Ising model on the sodalite net, with J₁, J₂, J₃, W and h

The infinite sodalite net has sites (2,1,0), (1,2,0), (2,0,1), (0,2,1), (1,0,2), (0,1,2), repeated with periods (2,2,2), (2,−2,2) and (−2,2,2), with metric R² = x² + y² + z². Each site has a spin σ = ±1, and H = Σ J σᵢσⱼ + Σ W σᵢσⱼσₖ − Σ h σᵢ, counting each pair once, with couplings labelled by symmetry class. W acts on every image of the right triangle (2,−1,0), (2,1,0), (2,0,1) (2 per site).

class | R² | example | pairs per site
1 | 2 | (2,1,0) to (1,2,0) | 2
2 | 4 | (2,−1,0) to (2,1,0) | 1
3 | 6 | (1,2,0) to (2,0,1) | 4

Bound the ground-state energy per site, E₀, for (J₁, J₂, J₃, W, h) = (10, 5, 2, 1, 4), (3, −1, −2, 1, 6) and (−3, −1, 1, 1, 3).

With spatial averages M = ⟨σ⟩, C = ⟨σᵢσⱼ⟩ and T = ⟨σᵢσⱼσₖ⟩, the energy per site is E = 2J₁C₁ + J₂C₂ + 4J₃C₃ + 2WT − hM. An inequality that holds in every state of a small cluster can be averaged over all the cluster's symmetry images. That makes it a linear constraint on these moments in any configuration, periodic or not. Below, a, b, c, … are the values on a cluster's sites, in order, and brackets give the classes of their pairs. Each step adds a constraint that the last optimum violates, and minimizes E again. The steps were picked from a wider search, with the final certificate known.

For (10, 5, 2, 1, 4), E = −4M + 20C₁ + 5C₂ + 8C₃ + 2T. Term by term, E ≥ −39 at the moments (M, C₁, C₂, C₃, T) = (1, −1, −1, −1, −1).
On the pair a (1,2,0), b (2,0,1) [in class 3], L₁ = ⟨(1−a)(1−b)⟩ = 1 − 2M + C₃ ≥ 0. It was −2 at the last optimum; now linear programming gives E ≥ −35 at (0, −1, −1, −1, −1).
On the triangle a (2,1,0), b (1,2,0), c (2,0,1) [ab, ac in class 1; bc in 3], ⟨(a+b+c)²⟩ = 3 + 4C₁ + 2C₃ ≥ 1, as the sum is odd, so L₂ = 1 + 2C₁ + C₃ ≥ 0. It was −2; now E ≥ −23 at (1, −1, −1, 1, −1).
On (2,−1,0), (2,1,0), (2,0,1) [ac, bc in 1; ab in 2], (a+b+c)² ≥ 1 gives L₃ = 1 + 2C₁ + C₂ ≥ 0. It was −2; now E ≥ −15 at (0, 0, −1, −1, −1).
On (1,2,0), (2,0,1), (0,1,2) [all pairs in class 3], (a+b+c)² ≥ 1 gives L₄ = 1 + 3C₃ ≥ 0. It was −2; now E ≥ −43/3 at (1/3, −1/3, −1/3, −1/3, −1).
On the square a (2,0,−1), b (2,−1,0), c (2,1,0), d (2,0,1), add these lines, whose means follow the arrows:
  a + b + c + d → 4M
  2(ab + ac + bd + cd) → 8C₁
  2(ad + bc) → 4C₂
  3(abc + abd + acd + bcd) → 12T
Over 2⁴ states the least sum is −4, so L₅ = 1 + M + 2C₁ + C₂ + 3T ≥ 0. It was −8/3; now E ≥ −113/9 at (1/3, −1/3, −1/3, −1/3, −1/9).
On (2,−1,0), (2,1,0), (2,0,1) [ac, bc in 1; ab in 2; abc in T], L₆ = ⟨(1−a)(1−b)(1−c)⟩ = 1 − 3M + 2C₁ + C₂ − T ≥ 0. It was −8/9; now E ≥ −11 at (0, −1/3, −1/3, −1/3, 0).
On a (2,0,−1), b (2,1,0), c (1,2,0), d (3,2,0), e (2,0,1) [ab, bc, bd, be in 1; ae, cd in 2; ac, ad, ce, de in 3], ⟨(a+b+c+d+e)²⟩ = 5 + 8C₁ + 4C₂ + 8C₃ ≥ 1, so L₇ = 1 + 2C₁ + C₂ + 2C₃ ≥ 0. It was −2/3; now E ≥ −10 at (0, −1/2, 0, 0, 0).
The certificate is E + 10 = 5L₂ + (1/2)L₃ + (5/4)L₅ + (7/4)L₆ + (3/2)L₇, in which no term is negative. From above, a search of periodic cells suggests σ = −1 only at (2,0,−1), (0,2,−1), (1,−2,0), (2,1,0), (−1,2,0), (2,3,0), (0,−2,1), (−2,0,1), (1,0,2), (3,0,2), (0,1,2), (0,3,2), with periods (4,4,0), (4,0,4), (0,4,4) (24-site cell). Per cell 36 of 48, 12 of 24 and 48 of 96 pairs are antiparallel, which matches the optimum, so E₀ = −10.
Relative to the ordering energy (a uniformly random configuration’s energy minus this one’s), 10, the gap went 290%, 250%, 130%, 50%, 43%, 26%, 10%, 0, and dropping one constraint reopens it to 50% (L₂), 10% (L₃), 33% (L₅), 23% (L₆) or 10% (L₇). As M = (1/2)L₃ − (1/8)L₅ − (3/8)L₆, any configuration within ε of E₀ has −(3/14)ε ≤ M ≤ ε.

For (3, −1, −2, 1, 6), E = −6M + 6C₁ − C₂ − 8C₃ + 2T. With L₁ to L₇, E ≥ −17 at (1, 0, 1, 1, −1).
On (2,1,0), (1,2,0) [in class 1], L₈ = ⟨(1−a)(1−b)⟩ = 1 − 2M + C₁ ≥ 0. It was −1; now E ≥ −15 at (0, −1, 1, 1, 0).
The certificate is E + 15 = (2/3)L₅ + (10/3)L₈ + (4/3)(1 + C₁) + (5/3)(1 − C₂) + 8(1 − C₃). Take σ = −1 only at (1,2,0), (3,2,0), (2,0,1), (0,1,2), (0,3,2), (2,0,3), with periods (4,0,0), (0,4,0), (0,0,4) (12-site cell). Per cell 24 of 24, 0 of 12 and 0 of 48 pairs are antiparallel, which matches the optimum, so E₀ = −15.
Relative to the ordering energy, 15, the gap went 13%, 0, and dropping one constraint reopens it to 13% (L₅) or 13% (L₈). For general couplings the multipliers are 2W/3 on L₅, (2W + 3h)/6 on L₈, (12J₁ − 10W − 3h)/6 on (1 + C₁), (2W − 3J₂)/3 on (1 − C₂) and −4J₃ on (1 − C₃). Varying h alone, the proof holds for −2/3 ≤ h ≤ 26/3.

For (−3, −1, 1, 1, 3), E = −3M − 6C₁ − C₂ + 4C₃ + 2T. With L₁ to L₈, E ≥ −34/3 at (1/3, 1, 1, −1/3, −1).
On the sites of L₂, (b+c−a)² ≥ 1 gives L₉ = 1 − 2C₁ + C₃ ≥ 0. It was −4/3; now E ≥ −8 at (1, 1, 1, 1, −1).
On (2,−1,0), (2,1,0), (2,0,1) [ab in class 2; abc in T], ⟨(1−a)(1+b)(1−c) + (1+a)(1−b)(1−c)⟩ = 2 − 2M − 2C₂ + 2T, so L₁₀ = 1 − M − C₂ + T ≥ 0. It was −2; now E ≥ −6 at (1, 1, −1, 1, −1).
On the sites of L₆, L₁₁ = ⟨(1−a)(1−b)(1+c)⟩ = 1 − M − 2C₁ + C₂ + T ≥ 0. It was −4; now E ≥ −16/3 at (1/3, 1/3, 1/3, −1/3, −1/3).
On a (−1,−2,0), b (1,−2,0), c (−2,−1,0), d (2,−1,0), e (−2,1,0), f (2,1,0), g (−1,2,0), k (1,2,0), l (0,−2,1), m (−2,0,1), o (2,0,1), p (0,2,1), r (0,−1,2), s (−1,0,2), t (1,0,2), u (0,1,2), add:
  −3(r + s + t + u) − 6(a + b + c + d + e + f + g + k) − 8(l + m + o + p) → −92M
  −2(rs + rt + su + tu) − 8(lr + ms + ot + pu) − 12(ac + al + bd + bl + cm + do + eg + em + fk + fo + gp + kp) → −184C₁
  4(ab + ce + df + gk) − 6(ru + st) → 4C₂
  12(am + bo + cl + dl + ep + fp + gm + ko) + 6(ar + br + cs + dt + es + ft + gu + ku) + 4(ls + lt + mr + mu + or + ou + ps + pt) → 176C₃
  8(abl + cem + dfo + gkp) + 3(rst + rsu + rtu + stu) → 44T
Over 2¹⁶ states the least sum is −148, so L₁₂ = 37 − 23M − 46C₁ + C₂ + 44C₃ + 11T ≥ 0. It was −4; now E ≥ −36/7 at (3/7, 3/7, 3/7, −1/7, −1/7).
The certificate is E + 36/7 = (3/14)L₁ + (71/42)L₉ + (53/42)L₁₀ + (3/14)L₁₁ + (1/21)L₁₂. Take σ = −1 only at (1,0,−2), (0,1,−2), (0,3,−2), (0,2,1), (3,0,2), (0,1,2), (0,3,2), (0,2,3), with periods (0,4,0), (4,0,4), (4,0,−4) (24-site cell). Per cell 16 of 48, 4 of 24 and 64 of 96 pairs are antiparallel, and the moments are (1/3, 1/3, 2/3, −1/3, 0), so −36/7 ≤ E₀ ≤ −5. The gap, (3/14)·(2/3) = 1/7, comes from L₁₁ = 2/3. The search did not close it.
Relative to the ordering energy, 5, the gap went 127%, 60%, 20%, 6.7%, 2.9%, and dropping one constraint widens it to 5.0% (L₁), 27% (L₉), 27% (L₁₀), 20% (L₁₁) or 6.7% (L₁₂). The simpler choice of σ = −1 only where z ≡ 0 mod 4 (12-site cell) has moments (1/3, 1/3, 1, −1/3, 1/3), so the certificate's nonzero terms are L₁₁ = 4/3 and L₁₂ = 4, and it lies (3/14)·(4/3) + (1/21)·4 = 10/21 above the lower bound.

The searches whose results were kept took 1 s.